Raising a lower bound with T1 and T2 operators, a few at a time: one B–C σ bond and one C–C σ bond of the molecule B1CC=[SiH]1

The molecule C₂H₅BSi (SMILES B1CC=[SiH]1, with its heavy atoms numbered from the left). Bond lengths in Å: B–C2 1.58; C2–C3 1.50. We keep 4 electrons in 4 localized RHF/6-31G orbitals, and freeze the other 32. Filled in the mean field: 1 = σ(C2–C3), 2 = σ(B–C2). Empty: 3 = σ*(B–C2), 4 = σ*(C2–C3).

Let a_p and b_p remove an up and a down electron from orbital p, and E_pq = a_p†a_q + b_p†b_q. Then H = Σ h_pq E_pq + ½ Σ (pq|rs) (E_pq E_rs − δ_qr E_ps) is defined by these rounded integrals, with h_pq = h_qp and (pq|rs) = (qp|rs) = (rs|pq). Any others are set to zero. That can drop small repulsion integrals, apart from their mean field, which we add to h. With that and the rounding, this H is only a model of the active space. Energies are in millihartree.
h11 = −2196, h22 = −1987, h33 = −1170, h44 = −1290, h12 = −228, h13 = 37, h14 = −128, h23 = 182, h24 = −73, h34 = 1
(11|11) = 663, (11|22) = 410, (11|33) = 394, (11|44) = 615, (22|22) = 599, (22|33) = 542, (22|44) = 426, (33|33) = 533, (33|44) = 413, (44|44) = 620
(12|12) = 22, (13|13) = 13, (14|14) = 147, (23|23) = 127, (24|24) = 20, (34|34) = 18
(11|12) = 20, (11|13) = −17, (11|14) = −11, (11|23) = −76, (11|24) = 26, (11|34) = −7, (22|12) = 30, (22|13) = −9, (22|14) = 78, (22|23) = −41, (22|24) = 23, (22|34) = −17, (33|12) = 22, (33|13) = −5, (33|14) = 77, (33|23) = −24, (33|24) = 16, (33|34) = −12, (44|12) = 17, (44|13) = −13, (44|14) = 5, (44|23) = −94, (44|24) = 22, (44|34) = −6
(12|13) = −11, (12|14) = 2, (12|23) = 3, (12|24) = 17, (12|34) = −16, (13|14) = 5, (13|24) = −13, (13|34) = 13, (14|23) = −50, (14|34) = −5, (23|24) = −2, (24|34) = −16

E₀ is the lowest energy of this finite-basis H for 4 electrons with total spin 0. ⟨H⟩ is linear in the moments γ_pq = ⟨E_pq⟩ and Γ(pq|rs) = ⟨E_pq E_rs⟩ − δ_qr γ_ps, the spin-free one- and two-electron reduced density matrices (RDMs). As H is real, we can take the state to be real, with γ_pq = γ_qp and Γ(pq|rs) = Γ(rs|pq) = Γ(qp|sr). Minimizing ⟨H⟩ over all values of the moments that meet a chosen set of necessary conditions is a semidefinite program, and gives a lower bound (the variational 2-RDM method, or bootstrap).

Our operators are the excitations E_pq, the triplet excitations M_pq = √6 b_p†a_q, the singlet pairs S_pq = b_q a_p + b_p a_q, the triplet pairs T_pq = √6 a_q a_p, the hole pairs S† and T†, and c_p = √2 a_p and c†. The square roots only clear fractions. Averaging a state over all directions of its spin leaves γ and Γ unchanged, so we always do so, for trial states too. Then γ and Γ determine the averages of our operators' products, through ⟨a_p†a_q⟩ = γ_pq/2, ⟨a_p†b_r†b_s a_q⟩ = [2Γ(pq|rs) + Γ(ps|rq)]/6 and ⟨a_p†a_r†a_s a_q⟩ = [Γ(pq|rs) − Γ(ps|rq)]/6, and the same with a and b exchanged.

The N-representability conditions that we impose are:
- Sum rules, two for the number of electrons and one for the total spin: Σ γ_pp = 4, Σ_r Γ(pq|rr) = 3γ_pq and Σ_r Γ(pr|rq) = 0.
- The square O†O has ⟨O†O⟩ ≥ 0 for every real combination O of the operators in a chosen basis, so that their moment matrix ⟨A†B⟩ is positive semidefinite. It has a block for each type of operator, and the constant 1 counts as type E. Complete blocks give the P (S, T), Q (S†, T†) and G (E, M) conditions.

For a cubic operator O, the three-body terms cancel in the anticommutator {O†, O} = O†O + OO†, which we take as its square. So ⟨{O†, O}⟩ ≥ 0 is one more condition on the same moments (Erdahl). Cubic operators in the basis get blocks of their own, with entries ⟨{A†, B}⟩. The blocks Ec and Ma hold the products E_pq c_r (spin 1/2) and M_pq a_r (spin 3/2), and if complete they give the T2 condition. Sc and Ta hold S_pq c_r (spin 1/2) and T_pq a_r (spin 3/2), and give T1. Not all are independent, as S_pq c_r + S_qr c_p + S_rp c_q = 0. As in the T2′ condition, block Ec can also take linear operators L′ and L″, through ⟨(O + L′)†(O + L′) + (O + L″)(O + L″)†⟩ ≥ 0.

This H is small enough to diagonalize, so we do that first. To make a trial state, we take the main kets of the exact lowest state, and optimize and round their amplitudes. This trial state, which we don't normalize, gives an upper bound. In its kets, pq creates the singlet pair a_p†b_q† + a_q†b_p†, and pp creates a_p†b_p†.
ψ = 1000|11 22⟩ − 83|11 33⟩ − 80|22 44⟩ + 14|14 23⟩ − 12|12 34⟩ − 11|11 44⟩ − 9|12 33⟩ − 9|12 44⟩ + 8|33 44⟩ − 7|22 34⟩ − 6|22 33⟩ − 4|11 34⟩ + 2|14 22⟩
Its energy is U ≈ −5534.553, and its correlation energy, counted from its first ket, is 27. The orbitals hold 1.98, 1.98, 0.02 and 0.02 electrons. By the gap we mean U minus the lower bound, and by a gain or loss a rise or fall of the lower bound. We also use E₀ to judge our progress and decide when to stop.

We start with every linear and quadratic operator in the basis. The bound is then −5535.398.

At each step we look for single operators or small groups that would rule out the current minimizer, and shortlist them, mainly by cheap estimates that use ψ. We try each candidate by solving again, and keep the one that raises the bound most per operator. Those that we show or work through are picked afterwards: the winner, and a sample that favours large gains and violations. Choices are made before rounding, and ties or very near ties are broken arbitrarily. Gains, losses and computed bounds follow from the rounded gaps, so a very small gain or loss shows as zero. Moments, matrix entries, weights and other diagnostics are each rounded from unrounded values, so they can disagree in the last digits, or show as zero when small. Numbers are computed in floating point unless they are called proved. Proved bounds are rounded outwards, and the windows between them come from the printed numbers, as do percentages. By the minimizer we mean the optimal moments, taken near their analytic centre if they aren't unique.

The dual solution is a certificate: it writes ⟨H⟩ as the bound plus nonnegative terms, such as weighted squares. A term's slack is its value in ψ, so the slacks add up to the gap and show where the bound, or ψ, falls short. In a tight certificate, an operator's square can therefore have a large weight only if the operator nearly annihilates ψ. A certificate's split into squares isn't unique, so squares that we quote in different places can come from different splits. In tables, O combines the new operators, and perhaps some already in the basis, so that its square has a negative average at the minimizer.

Step 1. The gap is 0.845. We try 23 candidates, and show 7.
Slack in each block or other part of the certificate, leaving out any that rounds to zero: E 0.54, M 0.19, S 0.06, S† 0.02, T 0.02, T† 0.02.
Terms with most slack, taking at most one from each block: the square of E22 + 0.94 E33 + 0.52 E12 − 2 + … with weight 172 has 0.32; the square of M22 + 0.88 M33 + 0.42 M14 + 0.23 M23 + … with weight 63 has 0.15.
The off-diagonal moments that lower the minimizer's energy most, relative to ψ, are Γ(23|23) = −0.171 (−0.165 in ψ; coefficient 127 in ⟨H⟩, counting every term with this moment), Γ(11|23) = 0.005 (0.000 in ψ; coefficient −152 in ⟨H⟩), Γ(14|14) = −0.164 (−0.159 in ψ; coefficient 147 in ⟨H⟩) and Γ(22|23) = 0.0034 (0.0002 in ψ; coefficient −82 in ⟨H⟩).
add | O | ⟨{O†, O}⟩ | in ψ | gain
E24c1 | E24c1 | −0.00072 | 0.0012 | 0.004
M12a4, M22a3 | M22a3 + 0.2 M12a4 | −0.0023 | 0.0010 | 0.126
M21a4, M43a4 | M21a4 + M43a4 | −0.0056 | 0.00084 | 0.059
S11c3, S14c2 | S14c2 + 0.3 S11c3 | −0.0015 | 0.00048 | 0.189
S11c4, S23c1 | S11c4 + 0.7 S23c1 | −0.0043 | 0.00070 | 0.042
S23c4, S33c1 | S23c4 + 0.3 S33c1 | −0.0016 | 0.00033 | 0.156
S24c3 | S24c3 | −0.0014 | 0.00014 | 0.032
We keep S11c3 and S14c2. Since S11c3 takes an electron from the nearly empty σ*(B–C2), and its adjoint puts an electron into the nearly full σ(C2–C3), both nearly annihilate ψ, and its square averages to only 0.11 there. The new certificate has S11c3 in the square of S14c2 + 0.24 S11c3, with weight 180.

Step 2. The gap is 0.656. We try 27 candidates, and show 8.
(a) The minimizer has Γ(11|44) = 0.0021 (0.0029 in ψ) and Γ(11|14) = 0.019 (0.004 in ψ; coefficient −22 in ⟨H⟩). For A = S14c2, B = S11c3 and C = S11c2,
⟨{A†, A}⟩ = 4 − 2γ11 − 2γ22 − 2γ44 + Γ(11|22) + 2Γ(11|44) + 2Γ(14|41) + Γ(22|44) = 0.0061
⟨{A†, B}⟩ = 2Γ(14|32) = −0.0254, ⟨{B†, B}⟩ = 8 − 8γ11 − 4γ33 + 4Γ(11|11) + 4Γ(11|33) = 0.106
⟨{A†, C}⟩ = −4γ14 + 4Γ(11|14) + 2Γ(14|22) = 0.075, ⟨{B†, C}⟩ = −4γ23 + 4Γ(11|23) = 0.03, ⟨{C†, C}⟩ = 8 − 8γ11 − 4γ22 + 4Γ(11|11) + 4Γ(11|22) = 7.88
So O = A + 0.24B − 0.01C has ⟨{O†, O}⟩ = −0.00084, against 0.00067 in ψ.
Adding S11c2 gains 0.055.
(b) The minimizer has Γ(11|44) = 0.0021 (0.0029 in ψ). For A = S12c4 and B = S11c3,
⟨{A†, A}⟩ = 4 − 2γ11 − 2γ22 − 2γ44 + 2Γ(11|22) + Γ(11|44) + 2Γ(12|21) + Γ(22|44) = 0.0049
⟨{A†, B}⟩ = 2Γ(12|34) = 0.0258, ⟨{B†, B}⟩ = 8 − 8γ11 − 4γ33 + 4Γ(11|11) + 4Γ(11|33) = 0.106
So O = A − 0.2B has ⟨{O†, O}⟩ = −0.0012, against 0.0011 in ψ.
Adding S12c4 gains 0.037.
(c) The minimizer has γ33 = 0.0168 (0.0162 in ψ) and Γ(22|33) = 0.0020 (0.0027 in ψ). For A = S13c2,
⟨{A†, A}⟩ = 4 − 2γ11 − 2γ22 − 2γ33 + Γ(11|22) + 2Γ(11|33) + 2Γ(13|31) + Γ(22|33) = −0.00020
So O = A has ⟨{O†, O}⟩ = −0.00020, against 0.00033 in ψ.
Adding S13c2 gains 0.001.
Gains from other candidates: M31a3 and M32a4 → 0.038; S22c3 → 0.011; S33c1 and S34c2 → 0.066; S33c2 → 0.015; S44c1 → 0.001.
We keep S11c2, which takes three electrons from σ(C2–C3) and σ(B–C2).

Step 3. The gap is 0.601. We try 24 candidates, and show 9.
Slack by part: E 0.39, M 0.08, S 0.02, S† 0.02, T 0.03, T† 0.03, Sc 0.03.
Terms with most slack: the square of E22 + 0.95 E33 + 0.42 E12 − 2 + … with weight 245 has 0.27; the square of M14 − 0.39 M22 − 0.39 M33 + 0.18 M23 + … with weight 125 has 0.07.
(a) The minimizer has Γ(34|43) = −0.0005 (0.0008 in ψ; coefficient 18 in ⟨H⟩) and γ33 = 0.0168 (0.0162 in ψ). For A = S34c2, B = S24c3, C = S44c1 and D = S33c1,
⟨{A†, A}⟩ = 4 − 2γ22 − 2γ33 − 2γ44 + Γ(22|33) + Γ(22|44) + 2Γ(33|44) + 2Γ(34|43) = 0.0046
⟨{A†, B}⟩ = −2 + γ22 + γ33 + γ44 − Γ(22|44) + Γ(23|32) − Γ(24|42) − Γ(33|44) − Γ(34|43) = 0.0007, ⟨{B†, B}⟩ = 4 − 2γ22 − 2γ33 − 2γ44 + Γ(22|33) + 2Γ(22|44) + 2Γ(24|42) + Γ(33|44) = −0.0006
⟨{A†, C}⟩ = 2Γ(12|43) = 0.0029, ⟨{B†, C}⟩ = 2Γ(13|42) = 0.0008, ⟨{C†, C}⟩ = 8 − 4γ11 − 8γ44 + 4Γ(11|44) + 4Γ(44|44) = 0.0016
⟨{A†, D}⟩ = 2Γ(12|34) = 0.0259, ⟨{B†, D}⟩ = −2Γ(12|34) − 2Γ(14|32) = −0.0007, ⟨{C†, D}⟩ = 4Γ(34|34) = 0.0160, ⟨{D†, D}⟩ = 8 − 4γ11 − 8γ33 + 4Γ(11|33) + 4Γ(33|33) = 0.106
So O = A − 0.7B + 0.7C − 0.4D has ⟨{O†, O}⟩ = −0.0057, against 0.0028 in ψ.
Adding S24c3, S33c1, S34c2 and S44c1 gains 0.279.
(b) The minimizer has Γ(13|43) = −0.0005 (0.0000 in ψ; coefficient 26 in ⟨H⟩) and γ33 = 0.0168 (0.0162 in ψ). For A = S14c2, B = S33c2 and C = S11c3,
⟨{A†, A}⟩ = 4 − 2γ11 − 2γ22 − 2γ44 + Γ(11|22) + 2Γ(11|44) + 2Γ(14|41) + Γ(22|44) = 0.0061
⟨{A†, B}⟩ = 4Γ(13|43) = −0.0022, ⟨{B†, B}⟩ = 8 − 4γ22 − 8γ33 + 4Γ(22|33) + 4Γ(33|33) = 0.0014
⟨{A†, C}⟩ = 2Γ(14|32) = −0.0252, ⟨{B†, C}⟩ = −4Γ(12|13) = 0.000, ⟨{C†, C}⟩ = 8 − 8γ11 − 4γ33 + 4Γ(11|11) + 4Γ(11|33) = 0.105
So O = A + 0.8B + 0.2C has ⟨{O†, O}⟩ = −0.0024, against 0.0019 in ψ.
Adding S33c2 gains 0.011.
Gains from other candidates: M32a4 and M41a4 → 0.051; S12c4 → 0.028; S13c2 → 0.001; S13c4 → 0.000; S24c1 → 0.028; S33c1, S34c2 and S44c1 → 0.191; S33c2 and S44c2 → 0.022.
We keep S24c3, S33c1, S34c2 and S44c1. Since S33c1 takes an electron from the nearly empty σ*(B–C2), and its adjoint puts an electron into the nearly full σ(C2–C3), both nearly annihilate ψ, and its square averages to only 0.11 there. The new certificate has S33c1 in the square of S34c2 − 0.29 S33c1 + 0.29 S44c1 + 0.12 S24c3 + …, with weight 157.

Step 4. The gap is 0.322. We try 24 candidates, and show 9.
Slack by part: E 0.152, M 0.030, S 0.010, S† 0.013, T 0.015, T† 0.015, Sc 0.087.
The minimizer has γ33 = 0.0170 (0.0162 in ψ) and Γ(13|31) = −0.0164 (−0.0157 in ψ; coefficient 13 in ⟨H⟩). For A = S13c4,
⟨{A†, A}⟩ = 4 − 2γ11 − 2γ33 − 2γ44 + 2Γ(11|33) + Γ(11|44) + 2Γ(13|31) + Γ(33|44) = −0.00055
So O = A has ⟨{O†, O}⟩ = −0.00055, against 0.00015 in ψ.
Adding S13c4 gains 0.041.
Other candidates:
add | O | ⟨{O†, O}⟩ | in ψ | gain
M11a2, M32a3, M33a4 | M11a2 + 0.9 M32a3 − 0.3 M33a4 | −0.0019 | 0.00066 | 0.023
M21a3, M33a4 | M33a4 + 0.16 M21a3 | −0.00049 | 0.000022 | 0.027
M32a3, M42a4 | M32a3 + 0.5 M42a4 | −0.00042 | 0.00011 | 0.022
S12c4 | S44c1 − 0.6 S12c4 − 0.6 S14c2 − 0.11 S33c1 + 0.01 S11c2 | −0.00032 | 0.00073 | 0.016
S13c2 | S13c2 + 0.7 S34c2 − 0.2 S33c1 | −0.0015 | 0.00056 | 0.050
S14c3 | S44c1 − 0.3 S14c3 − 0.1 S33c1 + 0.014 S11c2 | −0.00046 | 0.00020 | 0.076
S22c1 | S44c1 − 0.3 S34c2 + 0.006 S11c2 + 0.005 S22c1 | −0.000073 | 0.00049 | 0.005
S44c2 | S44c1 + 0.12 S44c2 − 0.1 S33c1 + 0.02 S11c2 | −0.00065 | 0.00025 | 0.090
We keep S44c2, which takes three electrons from σ(B–C2) and σ*(C2–C3). The new certificate has S44c2 in the square of S44c1 − 0.58 S24c3 + 0.43 S34c2 + 0.11 S44c2 + …, with weight 98, and its cross terms with S44c2 supply −85 of the coefficient −456 of γ12 in ⟨H⟩.

Step 5. The gap is 0.232. We try 23 candidates, and show 9.
Slack by part: E 0.117, M 0.027, S 0.012, S† 0.012, T 0.013, T† 0.013, Sc 0.038.
Terms with most slack: the square of E23 − 0.53 E14 + 0.15 E33 − 0.28 + … with weight 257 has 0.06; the square of S44c1 − 0.55 S24c3 + 0.25 S34c2 − 0.17 S33c1 + … with weight 104 has 0.020.
(a) For A = M11a2 and B = M41a3,
⟨{A†, A}⟩ = 3γ11 − 3Γ(11|11) − Γ(11|22) − 2Γ(12|21) = 0.00151
⟨{A†, B}⟩ = −Γ(12|34) − 2Γ(14|32) = 0.0128, ⟨{B†, B}⟩ = 3γ44 + Γ(11|33) − 2Γ(11|44) − Γ(13|31) − Γ(14|41) − 2Γ(33|44) − Γ(34|43) = 0.079
So O = A − 0.16B has ⟨{O†, O}⟩ = −0.00056, against 0.000060 in ψ.
Adding M11a2 and M41a3 gains 0.025, though neither helps alone.
(b) The minimizer has γ44 = 0.0161 (0.0154 in ψ) and γ23 = 0.005 (0.000 in ψ; coefficient 364 in ⟨H⟩). For A = S24c3, B = S34c2, C = S33c1 and D = S12c3,
⟨{A†, A}⟩ = 4 − 2γ22 − 2γ33 − 2γ44 + Γ(22|33) + 2Γ(22|44) + 2Γ(24|42) + Γ(33|44) = 0.000141
⟨{A†, B}⟩ = −2 + γ22 + γ33 + γ44 − Γ(22|44) + Γ(23|32) − Γ(24|42) − Γ(33|44) − Γ(34|43) = −0.000430, ⟨{B†, B}⟩ = 4 − 2γ22 − 2γ33 − 2γ44 + Γ(22|33) + Γ(22|44) + 2Γ(33|44) + 2Γ(34|43) = 0.007437
⟨{A†, C}⟩ = −2Γ(12|34) − 2Γ(14|32) = −0.00100, ⟨{B†, C}⟩ = 2Γ(12|34) = 0.02756, ⟨{C†, C}⟩ = 8 − 4γ11 − 8γ33 + 4Γ(11|33) + 4Γ(33|33) = 0.1052
⟨{A†, D}⟩ = −2γ14 + 2Γ(12|24) + 2Γ(14|22) + Γ(14|33) = −0.00036, ⟨{B†, D}⟩ = γ14 − Γ(12|24) − Γ(13|34) − Γ(14|22) − Γ(14|33) = 0.00028, ⟨{C†, D}⟩ = 2γ23 − 2Γ(11|23) − 2Γ(12|31) − 2Γ(23|33) = 0.0033, ⟨{D†, D}⟩ = 4 − 2γ11 − 2γ22 − 2γ33 + 2Γ(11|22) + Γ(11|33) + 2Γ(12|21) + Γ(22|33) = 0.0081
So O = A + 0.9B − 0.22C + 0.1D has ⟨{O†, O}⟩ = −0.000077, against 0.000067 in ψ.
Adding S12c3 gains 0.011.
(c) The minimizer has γ44 = 0.0161 (0.0154 in ψ) and Γ(14|41) = 0.00047 (0.00073 in ψ; coefficient 147 in ⟨H⟩). For A = S14c3 and B = S44c2,
⟨{A†, A}⟩ = 4 − 2γ11 − 2γ33 − 2γ44 + Γ(11|33) + 2Γ(11|44) + 2Γ(14|41) + Γ(33|44) = 0.00644
⟨{A†, B}⟩ = 2Γ(14|32) = −0.02656, ⟨{B†, B}⟩ = 8 − 4γ22 − 8γ44 + 4Γ(22|44) + 4Γ(44|44) = 0.1053
So O = A + 0.25B has ⟨{O†, O}⟩ = −0.00026, against 0.000049 in ψ.
Adding S14c3 gains 0.054.
Gains from other candidates: M21a3 and M33a4 → 0.022; M32a3 and M42a4 → 0.017; S13c2 → 0.034; S13c2, S22c4 and S23c1 → 0.106; S22c1 → 0.050; S33c2 → 0.038.
We keep S14c3, which takes three electrons from σ(C2–C3), σ*(B–C2) and σ*(C2–C3). The new certificate has S14c3 in the square of S14c3 − 0.6 S14c2 + 0.25 S44c2 − 0.23 S34c2 + 0.13 S24c3 + …, with weight 139, and its cross terms with S14c3 supply −138 of the coefficient −456 of γ12 in ⟨H⟩.

Step 6. The gap is 0.178. We try 23 candidates, and show 10.
add | O | ⟨{O†, O}⟩ | in ψ | gain
M21a3, M33a4 | M33a4 + 0.16 M21a3 | −0.00023 | 0.000022 | 0.009
M21a4, M22a3 | M21a4 − 0.6 M22a3 | −0.000082 | 0.00012 | 0.004
S13c2 | S13c2 + 0.9 S34c2 − 0.2 S33c1 | −0.0012 | 0.00053 | 0.022
S22c1 | S44c1 + 0.1 S44c2 + 0.02 S11c2 + 0.014 S22c1 | −0.00041 | 0.00031 | 0.047
S22c3 | S22c3 + 0.9 S34c2 + 0.4 S14c2 − 0.2 S33c1 | −0.00088 | 0.00051 | 0.008
S22c4 | S24c3 + S34c2 − 0.24 S33c1 + 0.05 S22c4 | −0.00020 | 0.00025 | 0.015
S23c1 | S34c2 − 0.26 S33c1 − 0.2 S23c1 + 0.005 S11c2 | −0.00021 | 0.00034 | 0.024
S24c1 | S14c3 + 0.8 S24c1 + 0.24 S44c2 | −0.00073 | 0.00029 | 0.012
S33c2 | S44c1 − 0.6 S33c2 + 0.2 S44c2 − 0.1 S33c1 + 0.02 S11c2 | −0.00047 | 0.000053 | 0.041
S33c4 | S24c3 + 0.9 S34c2 − 0.22 S33c1 − 0.004 S33c4 | −0.000093 | 0.00011 | 0.012
We keep S22c1, which takes three electrons from σ(C2–C3) and σ(B–C2).

Step 7. The gap is 0.131. We try 23 candidates, and show 9.
Slack by part: E 0.072, M 0.020, S 0.013, S† 0.007, Sc 0.019.
(a) The minimizer has Γ(12|31) = −0.005 (0.000 in ψ; coefficient −22 in ⟨H⟩) and Γ(12|24) = −0.0065 (−0.0036 in ψ; coefficient 34 in ⟨H⟩). For A = S14c3, B = S24c1 and C = S44c2,
⟨{A†, A}⟩ = 4 − 2γ11 − 2γ33 − 2γ44 + Γ(11|33) + 2Γ(11|44) + 2Γ(14|41) + Γ(33|44) = 0.0067
⟨{A†, B}⟩ = γ23 + Γ(12|31) − Γ(23|44) − Γ(24|43) = −0.00077, ⟨{B†, B}⟩ = 4 − 2γ11 − 2γ22 − 2γ44 + Γ(11|22) + Γ(11|44) + 2Γ(22|44) + 2Γ(24|42) = 0.0004
⟨{A†, C}⟩ = 2Γ(14|32) = −0.0264, ⟨{B†, C}⟩ = 2γ14 + 2Γ(12|24) − 2Γ(14|44) = 0.0002, ⟨{C†, C}⟩ = 8 − 4γ22 − 8γ44 + 4Γ(22|44) + 4Γ(44|44) = 0.106
So O = A + 0.8B + 0.25C has ⟨{O†, O}⟩ = −0.00077, against 0.00029 in ψ.
Adding S24c1 gains 0.016.
(b) The minimizer has γ23 = 0.005 (0.000 in ψ; coefficient 364 in ⟨H⟩) and γ14 = 0.0062 (0.0036 in ψ; coefficient −256 in ⟨H⟩). For A = S34c2, B = S33c1, C = S23c1 and D = S11c2,
⟨{A†, A}⟩ = 4 − 2γ22 − 2γ33 − 2γ44 + Γ(22|33) + Γ(22|44) + 2Γ(33|44) + 2Γ(34|43) = 0.00662
⟨{A†, B}⟩ = 2Γ(12|34) = 0.02605, ⟨{B†, B}⟩ = 8 − 4γ11 − 8γ33 + 4Γ(11|33) + 4Γ(33|33) = 0.1064
⟨{A†, C}⟩ = γ14 + Γ(12|24) − Γ(13|34) − Γ(14|33) = 0.00011, ⟨{B†, C}⟩ = −4γ23 + 2Γ(11|23) + 4Γ(23|33) = −0.0044, ⟨{C†, C}⟩ = 4 − 2γ11 − 2γ22 − 2γ33 + Γ(11|22) + Γ(11|33) + 2Γ(22|33) + 2Γ(23|32) = 0.0068
⟨{A†, D}⟩ = 4Γ(13|14) = −0.059, ⟨{B†, D}⟩ = −4Γ(13|23) = −0.074, ⟨{C†, D}⟩ = 2γ13 − 2Γ(11|13) − 2Γ(12|23) − 2Γ(13|22) = −0.013, ⟨{D†, D}⟩ = 8 − 8γ11 − 4γ22 + 4Γ(11|11) + 4Γ(11|22) = 7.87
So O = A − 0.25B − 0.2C + 0.005D has ⟨{O†, O}⟩ = −0.00015, against 0.00029 in ψ.
Adding S23c1 gains 0.028.
Gains from other candidates: M21a3, M32a4 and M33a4 → 0.005; M31a3, M32a4 and M33a4 → 0.008; S12c3 → 0.020; S13c2 → 0.021; S22c3 → 0.006; S22c4 → 0.019; S44c3 → 0.022.
We keep S23c1, which takes three electrons from σ(C2–C3), σ(B–C2) and σ*(B–C2). The new certificate has S23c1 in the square of S34c2 + 0.93 S24c3 − 0.27 S33c1 − 0.13 S23c1 + …, with weight 144, and its cross terms with S23c1 supply 34 of the coefficient 156 of Γ(14|22) in ⟨H⟩.

Step 8. The gap is 0.103. We try 22 candidates, and show 9.
Terms with most slack: the square of E14 − 0.68 E23 + 0.12 E24 − 0.23 + … with weight 247 has 0.036; the square of M14 + 0.37 M23 + 0.31 M24 − 0.13 M22 + … with weight 106 has 0.016; the square of S34c2 + 0.92 S24c3 − 0.28 S33c1 + 0.26 S44c1 + … with weight 139 has 0.013.
(a) The minimizer has γ23 = 0.004 (0.000 in ψ; coefficient 364 in ⟨H⟩) and γ14 = 0.0042 (0.0036 in ψ; coefficient −256 in ⟨H⟩). For A = S34c2, B = S23c1, C = S12c3 and D = S33c1,
⟨{A†, A}⟩ = 4 − 2γ22 − 2γ33 − 2γ44 + Γ(22|33) + Γ(22|44) + 2Γ(33|44) + 2Γ(34|43) = 0.00668
⟨{A†, B}⟩ = γ14 + Γ(12|24) − Γ(13|34) − Γ(14|33) = −0.00002, ⟨{B†, B}⟩ = 4 − 2γ11 − 2γ22 − 2γ33 + Γ(11|22) + Γ(11|33) + 2Γ(22|33) + 2Γ(23|32) = 0.00685
⟨{A†, C}⟩ = γ14 − Γ(12|24) − Γ(13|34) − Γ(14|22) − Γ(14|33) = 0.00039, ⟨{B†, C}⟩ = −2 + γ11 + γ22 + γ33 − Γ(11|22) − Γ(12|21) + Γ(13|31) − Γ(22|33) − Γ(23|32) = −0.00700, ⟨{C†, C}⟩ = 4 − 2γ11 − 2γ22 − 2γ33 + 2Γ(11|22) + Γ(11|33) + 2Γ(12|21) + Γ(22|33) = 0.00747
⟨{A†, D}⟩ = 2Γ(12|34) = 0.02606, ⟨{B†, D}⟩ = −4γ23 + 2Γ(11|23) + 4Γ(23|33) = −0.00263, ⟨{C†, D}⟩ = 2γ23 − 2Γ(11|23) − 2Γ(12|31) − 2Γ(23|33) = 0.0016, ⟨{D†, D}⟩ = 8 − 4γ11 − 8γ33 + 4Γ(11|33) + 4Γ(33|33) = 0.1064
So O = A − 0.9B − 0.8C − 0.25D has ⟨{O†, O}⟩ = −0.00058, against 0.00049 in ψ.
Adding S12c3 gains 0.014.
(b) The minimizer has Γ(12|31) = −0.0035 (−0.0001 in ψ; coefficient −22 in ⟨H⟩). For A = S14c3, B = S24c1 and C = S44c2,
⟨{A†, A}⟩ = 4 − 2γ11 − 2γ33 − 2γ44 + Γ(11|33) + 2Γ(11|44) + 2Γ(14|41) + Γ(33|44) = 0.00665
⟨{A†, B}⟩ = γ23 + Γ(12|31) − Γ(23|44) − Γ(24|43) = −0.00041, ⟨{B†, B}⟩ = 4 − 2γ11 − 2γ22 − 2γ44 + Γ(11|22) + Γ(11|44) + 2Γ(22|44) + 2Γ(24|42) = 0.00037
⟨{A†, C}⟩ = 2Γ(14|32) = −0.02637, ⟨{B†, C}⟩ = 2γ14 + 2Γ(12|24) − 2Γ(14|44) = 0.00016, ⟨{C†, C}⟩ = 8 − 4γ22 − 8γ44 + 4Γ(22|44) + 4Γ(44|44) = 0.1064
So O = A + 0.7B + 0.25C has ⟨{O†, O}⟩ = −0.00022, against 0.00024 in ψ.
Adding S24c1 gains 0.008.
Gains from other candidates: S11c4 → 0.014; S12c4 → 0.008; S13c2 → 0.014; S13c2, S24c1 and S34c1 → 0.028; S22c3 → 0.008; S33c4 → 0.011; S34c1 → 0.009.
We keep S12c3, which takes three electrons from σ(C2–C3), σ(B–C2) and σ*(B–C2). The new certificate has S12c3 in the square of S14c3 + 0.66 S24c3 + 0.62 S44c1 − 0.4 S34c2 + 0.2 S12c3 + …, with weight 76, and its cross terms with S12c3 supply 52 of the coefficient 156 of Γ(14|22) in ⟨H⟩.

Step 9. The gap is 0.089. We try 21 candidates, and show 10.
Slack by part: E 0.033, M 0.021, S 0.010, S† 0.005, Sc 0.020.
(a) The minimizer has Γ(22|23) = 0.005 (0.000 in ψ; coefficient −82 in ⟨H⟩) and Γ(12|24) = −0.0052 (−0.0036 in ψ; coefficient 34 in ⟨H⟩). For A = S23c1, B = S44c1, C = S34c2 and D = S22c4,
⟨{A†, A}⟩ = 4 − 2γ11 − 2γ22 − 2γ33 + Γ(11|22) + Γ(11|33) + 2Γ(22|33) + 2Γ(23|32) = 0.00681
⟨{A†, B}⟩ = 4Γ(24|34) = 0.00009, ⟨{B†, B}⟩ = 8 − 4γ11 − 8γ44 + 4Γ(11|44) + 4Γ(44|44) = 0.00258
⟨{A†, C}⟩ = γ14 + Γ(12|24) − Γ(13|34) − Γ(14|33) = −0.00029, ⟨{B†, C}⟩ = 2Γ(12|43) = 0.00353, ⟨{C†, C}⟩ = 4 − 2γ22 − 2γ33 − 2γ44 + Γ(22|33) + Γ(22|44) + 2Γ(33|44) + 2Γ(34|43) = 0.0067
⟨{A†, D}⟩ = 2Γ(14|32) = −0.02639, ⟨{B†, D}⟩ = −4Γ(12|42) = 0.00043, ⟨{C†, D}⟩ = 2γ23 − 2Γ(22|23) − 2Γ(23|44) − 2Γ(24|43) = −0.0019, ⟨{D†, D}⟩ = 8 − 8γ22 − 4γ44 + 4Γ(22|22) + 4Γ(22|44) = 0.1056
So O = A − 0.6B + 0.4C + 0.26D has ⟨{O†, O}⟩ = −0.00034, against 0.00047 in ψ.
Adding S22c4 gains 0.016.
(b) For A = M33a4, B = M21a3 and C = M32a4,
⟨{A†, A}⟩ = 3γ33 − 3Γ(33|33) − Γ(33|44) − 2Γ(34|43) = 0.002238
⟨{A†, B}⟩ = Γ(12|34) + 2Γ(14|32) = −0.01336, ⟨{B†, B}⟩ = 3γ22 − 2Γ(11|22) + Γ(11|33) − Γ(12|21) − Γ(13|31) − 2Γ(22|33) − Γ(23|32) = 0.0792
⟨{A†, C}⟩ = −3Γ(23|33) + Γ(23|44) − Γ(24|43) = 0.0020, ⟨{B†, C}⟩ = 0, ⟨{C†, C}⟩ = 3γ33 − 2Γ(22|33) + Γ(22|44) − Γ(23|32) − Γ(24|42) − 2Γ(33|44) − Γ(34|43) = 0.080
So O = A + 0.17B − 0.03C has ⟨{O†, O}⟩ = −0.000064, against 0.000074 in ψ.
Adding M21a3, M32a4 and M33a4 gains 0.001.
Gains from other candidates: M11a2, M12a3 and M41a3 → 0.001; M11a2, M21a4 and M41a3 → 0.000; S11c4 → 0.004; S22c3 → 0.007; S24c1 → 0.007; S33c2 → 0.004; S33c4 → 0.011; S44c3 → 0.011.
We keep S22c4, which takes three electrons from σ(B–C2) and σ*(C2–C3).

With 13 operators added, the bound is −5534.626 and the gap is 0.073. We stop here, because little is left to gain in this way.

Gains from completing one block: Ec → 0.057; Ma → 0.018; Sc → 0.018; Ta → 0.000.
Completing every cubic block would leave a gap of 0.016.

To see which of the first 8 choices still matter, we take each out of the final basis in turn:
operators | gain when added | loss if removed now
S11c3, S14c2 | 0.189 | 0.013
S11c2 | 0.055 | 0.220
S24c3, S33c1, S34c2, S44c1 | 0.279 | 0.444
S44c2 | 0.090 | 0.019
S14c3 | 0.054 | 0.010
S22c1 | 0.047 | 0.036
S23c1 | 0.028 | 0.018
S12c3 | 0.014 | 0.020

Call an orbital full if it holds over 1.5 electrons in ψ, empty if under 0.5, and otherwise half-full. This is what the bound loses when a whole class of operators is taken out of the basis, leaving aside the constant and any linear operators:
block | takes electrons from | puts them into | operators | loss
Sc | full, full, full | – | 2 | 0.235
Sc | empty, full, full | – | 5 | 0.097
Sc | empty, empty, full | – | 6 | 0.466

A cheaper search takes the candidate with the highest score per operator at each step, without trying the others. Let −v be the lowest eigenvalue that the candidate's block would have at the minimizer, and s the average in ψ of that eigenvector's square. To offset the factors √6, we divide the violations in blocks Ma and Ta by 1.5 before comparing them. From the same start, each score picks up to 13 operators, and stops sooner if it finds no candidate that fits. These are its picks, and the gap after each:
By the violation v: S11c4 and S23c1 → 0.803; S13c2 → 0.761; S22c4 → 0.568; S24c1 → 0.513; S44c3 → 0.372; S11c3 → 0.187; S13c4 → 0.178; S33c1 and S44c1 → 0.119; S24c3 → 0.100; S14c2 → 0.089; S23c4 → 0.080.
By the relative violation v/(v + s): S24c3 → 0.813; S11c2 → 0.803; S44c1 → 0.654; S13c4 → 0.648; S33c1 → 0.615; S34c2 → 0.320; S14c3 → 0.244; S44c2 → 0.208; S24c1 → 0.190; S22c1 → 0.142; S33c2 → 0.129; S13c2 → 0.115; S44c3 → 0.087.
By their product v²/(v + s): S24c3 → 0.813; S23c4 and S44c1 → 0.692; S33c1 → 0.480; S11c4 → 0.463; S13c4 → 0.433; S12c3 → 0.394; S22c4 → 0.360; S44c3 → 0.251; S12c4 → 0.140; S14c2 → 0.120; S22c3 → 0.109; S11c3 → 0.091.
The search above left 0.073 after 13 operators.

The sum-of-squares certificate for the conditions that we chose, rounded to rational numbers and verified in exact arithmetic, proves E₀ ≥ −5534.626. These are some of its main squares:
weight | operator | slack
246 | E14 − 0.69 E23 − 0.18 E13 + 0.17 E24 + … | 0.030
206 | S33 + 0.2 S34 + 0.08 S22 + 0.05 S44 + … | 0.005
189 | S34c2 − 0.33 S23c1 − 0.23 S33c1 − 0.2 S12c3 + … | 0.007
131 | S44c1 − 0.11 S24c3 + 0.1 S44c2 − 0.07 S33c1 + … | 0.002
124 | S24c3 − 0.83 S23c1 − 0.29 S12c3 + 0.16 S14c3 + … | 0.004
112 | S14c3 + 0.24 S44c2 − 0.19 S14c2 + 0.19 S23c1 + … | 0.001
To see why S33 and S22 go together, note that S33|11 33⟩ = S22|11 22⟩. These kets have amplitudes −83 and 1000 in ψ, so they cancel in S33 + 0.083 S22. Its square averages to 0.00079 in ψ, against 0.028 for S33 alone.

With the trial state, we have proved −5534.626 ≤ E₀ ≤ −5534.552, a window of 0.074, or 0.27% of ψ's correlation energy. Our earlier diagonalization gave E₀ ≈ −5534.569, so the lower bound is off by 0.057 and the upper by 0.017.